Partition function of an Ising spin glass on a sawtooth ring of 7 triangles

Spins σ = ±1 on sites a to n have H = −ΣJσσ′ over 21 bonds.
J = 1: ac, an, cd, de, fg, gh, hi, ij, jk, kl, mn
J = −1: ab, am, bc, ce, ef, eg, gi, ik, km, lm
Bound ln Z at kT = 1.

Bounds are rounded outwards (lower ones down, upper ones up), and the gaps between them come from the printed numbers.

As a trial state, keep only the tree ac, am, an, bc, ce, de, ef, eg, gh, gi, ij, kl, km. Correlations multiply along it, with t = tanh(1) = 0.7616, so the other bonds' J⟨σσ⟩ are: ab via c, t²; cd via e, −t²; fg via e, t²; hi via g, −t²; ik via gecam, t⁶; jk via igecam, −t⁷; lm via k, t²; mn via a, −t². Gibbs–Bogoliubov adds (t⁶ − t⁷)/T to 14 ln 2 + 13 ln cosh(1), so ln Z ≥ 15.389. Retuning the tree's correlations gives 16.611, with de moving most, to 0.27.

If a random tree contains each bond with probability ρ, then H is the mean of tree models with couplings J/ρ, and convexity bounds ln Z from above. With the two trees
ab, am, bc, cd, ce, ef, eg, gi, hi, ij, kl, km, mn
ab, ac, am, an, de, ef, fg, gh, gi, ik, jk, km, lm
equally likely, ln Z ≤ 14 ln 2 + 5 ln cosh(1) + 8 ln cosh(2) ≤ 22.473. Over all 10,206 spanning trees, ρ is the effective resistance: 4/7 on ac, am, ce, eg, gi, ik, km; 9/14 on ab, an, bc, cd, de, ef, fg, gh, hi, ij, jk, kl, lm, mn. That gives 22.205.

Any n sites can hold Σρ ≤ n − 1, and within that limit the best ρ evens out |J|/ρ. The densest part is the whole graph, with Σ|J| = 21 for 13 tree bonds. So ln Z ≤ 14 ln 2 + 13 ln cosh(21/13) ≤ 22.198, whatever the signs.

Splitting Z by the relative signs of some spins merges them into one, which feels the sum of their fields. Each line bounds one branch's ln Z with its own best ρ, after any constant ΣJσσ′/T among the merged spins.
a = n: field −b + c; 1 + 13 ln 2 + 12 ln cosh(3/2) ≤ 20.2762
a = −n: field −b + c − 2m; −1 + 13 ln 2 + ln cosh(2) + 11 ln cosh(18/11) ≤ 20.1206
a = n = b: field 0; 12 ln 2 + 10 ln cosh(3/2) ≤ 16.8722
a = n = −b: field 2c; 2 + 12 ln 2 + ln cosh(2) + 10 ln cosh(3/2) ≤ 20.1972
a = −n = b: field −2m; −2 + 12 ln 2 + ln cosh(2) + 10 ln cosh(3/2) ≤ 16.1972
a = −n = −b: field 2c − 2m; 12 ln 2 + 2 ln cosh(2) + 9 ln cosh(5/3) ≤ 20.0450
a = n = b = c: field d − e; 11 ln 2 + 10 ln cosh(3/2) ≤ 16.1791
a = n = b = −c: field −d + e; 11 ln 2 + 10 ln cosh(3/2) ≤ 16.1791
a = n = −b = c: field d − e; 4 + 11 ln 2 + 10 ln cosh(3/2) ≤ 20.1791
a = n = −b = −c: field −d + e; 11 ln 2 + 10 ln cosh(3/2) ≤ 16.1791
a = −n = b = c: field d − e − 2m; −2 + 11 ln 2 + ln cosh(2) + 9 ln cosh(5/3) ≤ 16.0268
a = −n = b = −c: field −d + e − 2m; −2 + 11 ln 2 + ln cosh(2) + 9 ln cosh(5/3) ≤ 16.0268
a = −n = −b = c: field d − e − 2m; 2 + 11 ln 2 + ln cosh(2) + 9 ln cosh(5/3) ≤ 20.0268
a = −n = −b = −c: field −d + e − 2m; −2 + 11 ln 2 + ln cosh(2) + 9 ln cosh(5/3) ≤ 16.0268
The table sums Z over these branches and those of further splits, giving each its own retuned tree for the lower bound. The spins are picked greedily for the upper bound, in an untimed search. Gaps are relative to ln Z − 14 ln 2, which by enumeration is 7.884.
spins merged | ln Z ≥ | ln Z ≤ | gap | time
an | 16.890 | 20.895 | 51% | 0.1 s
anb | 16.905 | 20.846 | 50% | 0.2 s
anbc | 16.909 | 20.853 | 50% | 0.4 s
anbcd | 17.125 | 19.728 | 33% | 0.7 s
anbcde | 17.165 | 19.863 | 34% | 1 s
anbcdef | 17.179 | 19.816 | 33% | 2 s
anbcdefg | 17.185 | 19.823 | 33% | 4 s

Of seven rings of 3 bonds, amn, cde, ghi and ijk are frustrated. Enumeration gives the levels −13 (×82), −9 (×830), −5 (×3234), −1 (×5566), … and ln Z = 17.588. Bethe's choice ρ = 1 gives 18.813. At other temperatures, without branching, ln Z is bounded as follows.
T | tree ≥ | exact | reweighted ≤
4 | 10.12 | 10.34 | 10.74
2 | 11.53 | 12.09 | 13.56
1/2 | 29.46 | 30.41 | 42.72
1/4 | 54.77 | 56.41 | 84.70